Dicke model of 20 + 4 qubits with a diamagnetic term and a direct dipole coupling

Qubits with Pauli matrices X, Y, Z form groups of N = 20 and 4, and Σₛ sums over group s. They couple to an untruncated mode through q = a + a† and yₛ = ΣₛXᵢ/√Nₛ. In units of a's quantum,
H = a†a + 0.125Σ₁Zᵢ + 0.5Σ₂Zᵢ + 0.1q² + 0.4qy₁ + 0.3qy₂ + 0.25y₁².
Enclose the ground energy E over all spin sectors, and ⟨q²⟩.

Bounds and percentage ranges are rounded outwards (lower ends down, upper ends up), and product states' energies are rounded up. Gaps and percentage errors come from the printed numbers.

With |A|² = A†A, a†a = |a − a†|²/4 + q²/4 − 1/2, so the commuting coordinates x = (q, y₁, y₂) have the potential xᵀKx/4, with K = [1.4, 0.8, 0.6; 0.8, 1, 0; 0.6, 0, 0]. The qubits' splittings are Δ = 0.25, 1. If each group were an oscillator (Holstein–Primakoff), the squared frequencies would be the eigenvalues of diag(1, 0.25, 1)(K + diag(0, 0.25, 1)), so z³ − 2.7125z² + 1.63z − 0.165 = 0 and z ≈ 0.127, 0.685, 1.90. The unrounded roots estimate E as (Σ√z − 2.25)/2 − 4.5 ≈ −4.34383. A product state with ⟨X⟩ = 0, 0, and each mode in its best Gaussian state, gives E ≤ −4.1583. Ritz's method on 2480 permutation-symmetric states about it gives E ≤ −4.3418, a gain of C ≈ 0.184.

From below, subtract |A|²/4 for one operator A on each mode and each qubit, as if the ground state were a Gaussian in x.
For a: A = (a − a†) + 1.11q + 0.52y₁ + 0.29y₂. Its commutator leaves (1.11 − 1)/2 = 0.055.
For a qubit of group 1: A = −icY + 0.48(X − y₁/√20) + (0.25q + 0.97y₁ − 0.05y₂)/√20. Its own X has the weight 0.48 + (0.97 − 0.48)/20 = 0.5045, so c = 0.25/0.5045 ≈ 0.49554014 makes the commutator supply 0.125Z. In the sum over the group, Σ(X − y/√N)² = N − y² and its cross terms cancel, so the group costs 20(c² + 0.48²)/4 ≤ 2.3799.
For a qubit of group 2: A = −icY + 1.03(X − y₂/√4) + (0.28q − 0.1y₁ + 0.97y₂)/√4. Its own X has the weight 1.03 + (0.97 − 1.03)/4 = 1.015, so c = 1/1.015 ≈ 0.98522, and the cost is 4(c² + 1.03²)/4 ≤ 2.0316.
Let W's rows be the linear forms in x that end each A. What is left of K is
K + diag(0, 0.48², 1.03²) − WᵀW = [0.027, 0.0083, 0.019; 0.0083, 0.0091, −0.0053; 0.019, −0.0053, 0.0334].
That is positive semidefinite, with the nonzero pivots 0.027, 0.0065, 0.0011, so E ≥ 0.055 − 2.3799 − 2.0316 = −4.3565.

With more digits, and with parts of W left out:
restriction | lower bound | gap/C | time
no x in the mode's A (adiabatic) | −4.846 | 2.7 | 10 ms
W diagonal | −4.954 | 3.3 | 9 ms
no q in the qubits' A | −4.393 | 0.28 | 10 ms
no y in the mode's A | −4.483 | 0.77 | 9 ms
no restriction | −4.3429 | 0.0060 | 10 ms
The oscillator estimate is too low by 0.50% to 1.2% of C.

Re-optimized squares give H + 0.05q² ≥ −4.2897 and H − 0.01q² ≥ −4.3545. Subtracting E ≤ −4.3418 and dividing shows 1.042 ≤ ⟨q²⟩ ≤ 1.27 in the ground state, where a's vacuum has 1.

With one thing changed, and C taken afresh in each row:
change | product state's ⟨X⟩ | its energy | oscillator estimate | E | gap/C
mode–qubit couplings × 0.25 | 0, 0 | −4.15839 | −4.25828 | [−4.25845, −4.25770] | 0.0076
× 0.5 | 0, 0 | −4.15839 | −4.27216 | [−4.27227, −4.27157] | 0.0062
× 0.75 | 0, 0 | −4.15839 | −4.29812 | [−4.29804, −4.29734] | 0.0050
× 1.5 | 0.83, 0.889 | −5.242 | unstable | [−5.402, −5.322] | 1.0
× 2 | 0.986, 0.97 | −11.6658 | unstable | [−11.7088, −11.6755] | 3.4
each N × 4 | 0, 0 | −17.65839 | −17.84383 | [−17.84358, −17.84329] | 0.0016
each N × 20 | 0, 0 | −89.658392 | −89.843825 | [−89.843777, −89.843717] | 3.2e-4